⁶⁹Se in the p3/2–f5/2–p1/2 shell model with a Gaussian force, spin 5/2

⁶⁹Se is modelled as six protons and seven neutrons outside an inert ⁵⁶Ni core, in the finite basis of the orbits 1p3/2, 0f5/2 and 1p1/2 at ε = 0, 0.8 and 1.1 MeV. They interact only through the force v exp(−r₁₂²/(0.6 b)²), for oscillator orbitals of length b, with v = −60, −60, 12 and 12 MeV in triplet-even, singlet-even, triplet-odd and singlet-odd states. Bound E, the lowest of the 12,878 levels with spin I = 5/2.

After allowing for any numerical error, bounds are rounded outwards (lower ones down, upper ones up). Gaps come from the printed numbers, and each set of other percentages is rounded to sum to 100%, counting any unlisted rest.

Diagonal elements of the interaction V, in MeV:
p3/2–p3/2, J = 0…3: −1.27, −0.75, −0.29, −1.03
p3/2–f5/2, J = 1…4: −1.26, −0.53, −0.32, −0.54 (T = 0) and 0.11, −0.06, 0.01, −0.42 (T = 1)
p3/2–p1/2, J = 1, 2: −1.33, −1.03 (T = 0) and 0.08, −0.66 (T = 1)
f5/2–f5/2, J = 0…5: −1.21, −0.72, −0.30, −0.49, −0.13, −0.99
f5/2–p1/2, J = 2, 3: −0.28, −0.79 (T = 0) and −0.38, 0.04 (T = 1)
p1/2–p1/2, J = 0, 1: −0.59, −0.82
Between J = 0 pairs in p3/2, f5/2, p1/2, V ≈ [−1.27, −0.58, −0.96; −0.58, −1.21, −0.38; −0.96, −0.38, −0.59].

Average over all determinants of protons (p3/2)⁴ (f5/2)², neutrons (p3/2)⁴ (f5/2)³. Pair counts times means of the unrounded V, isospin 0 then 1, are 10·(−0.9478) + 18·(−0.4522) for p3/2–p3/2, 10·(−0.5639) + 30·(−0.1513) for p3/2–f5/2 and 3.5·(−0.7805) + 6.5·(−0.2584) for f5/2–f5/2. With Σε = 4, this centroid, taken without regard to spin, is −28.21.

H is the sum over 78 pairs of V + (ε₁ + ε₂)/12, whose lowest eigenvalues, with their (J, T), are at least −2.289 (0, 1), −2.006 (1, 0), −1.574 (1, 0) and −1.119 (2, 1). So E ≥ 78·(−2.289) ≥ −178.55. By Sasaki's bound one pair state holds at most (13 − 1)/2 = 6 pairs, so filling the multiplets gives E ≥ 18·(−2.289) + 18·(−2.006) + 18·(−1.574) + 24·(−1.119) ≥ −132.50.

Minimizing ⟨H⟩ over two-body density matrices that obey necessary conditions gives a lower bound. Coupled to good angular momentum, the matrix has 63 entries, with ⟨I²⟩ = 35/4 (which fixes the spin only on average) and ⟨T²⟩ ≥ 3/4. D, Q and G require ⟨O†O⟩ ≥ 0 for O = aa, a†a† and a†a, and T1 and T2 require ⟨O†O + OO†⟩ ≥ 0 for a†a†a† and a†a†a, in blocks labelled by the rank and isospin of O. Where a row's optimum clearly violates a block not yet imposed, one is named.
conditions | blocks, largest size | E ≥ | gap | violated eigenvalue | time
D | 10, 5 | −140.44 | 991% | G(1, 0): −8.4 | 60 ms
DQ | 20, 5 | −102.91 | 626% | G(1, 0): −4.5 | 70 ms
DG | 22, 8 | −40.91 | 23% | Q(2, 0): −0.084 | 80 ms
DQG | 32, 8 | −40.62 | 21% | T2(5/2, 1/2): −0.12 | 0.1 s
+T1 | 45, 22 | −39.88 | 13% | T2(5/2, 1/2): −0.049 | 0.3 s
+T2 | 60, 66 | −39.30 | 7.8% | – | 1 s
From above, diagonalization (64,299 states, 11 s) gives −38.50. So −39.30 ≤ E ≤ −38.50 MeV, with the lower bound from the +T2 row, whose own certificate isn't printed. Gaps to that upper bound are shares of 10.29 MeV, the trial state's gain below the centroid.

In the trial state, the DQG certificate's squares make up its gap of 2.12 MeV (G 90%, Q 5%, D 5%). Of its 12 G blocks, these matter most. Listed, from unrounded values, are the lowest eigenvalue at the DQ optimum, the MeV lost if the block is dropped, its squares' value in the trial state, and the main transitions in its leading square.
block | eigenvalue | loss | value | transitions
(1, 0) | −4.50 | 4.7 | 0.16 | 53% p3/2→p3/2, 17% f5/2→f5/2, 11% p1/2→p3/2
(1, 1) | −2.05 | 3.3 | 0.57 | 31% p3/2→p3/2, 29% f5/2→f5/2, 19% p1/2→p3/2
(2, 0) | −4.41 | 1.2 | 0.23 | 44% f5/2→p1/2, 32% f5/2→p3/2, 8% p1/2→f5/2
(3, 0) | −4.33 | 1.1 | 0.27 | 68% f5/2→f5/2, 22% f5/2→p1/2, 9% p3/2→p3/2
(2, 1) | −1.14 | 0.27 | 0.18 | 40% p1/2→p3/2, 20% f5/2→f5/2, 15% f5/2→p1/2
(4, 0) | −1.89 | 0.20 | 0.28 | 87% f5/2→p3/2, 12% p3/2→f5/2
(3, 1) | −1.11 | 0.088 | 0.19 | 46% f5/2→f5/2, 40% f5/2→p1/2, 7% p3/2→p3/2
(0, 1) | −2.11 | 0.0069 | 0.01 | 82% p3/2→p3/2, 15% p1/2→p1/2

The orbits' occupations (uncertified), and the number of pairs in the fullest J = 0 isotriplet:
optimum | p3/2 | f5/2 | p1/2 | pairs
DQ | 4.02 | 6.98 | 2.00 | 36.27
DQG | 7.05 | 2.57 | 3.38 | 3.20
+T1 | 7.26 | 2.33 | 3.41 | 3.38
+T2 | 7.67 | 1.72 | 3.61 | 3.09
diagonalization | 7.89 | 1.23 | 3.88 | 3.00

With ⟨H⟩ ≤ −38.5 added, the last rung proves that the lowest state has, on average, 6.74 to 8.00 nucleons in p3/2, 1.04 to 3.26 in f5/2 and 2.55 to 4.00 in p1/2. So f5/2 holds at least 1.74 fewer than the 5 of simple filling.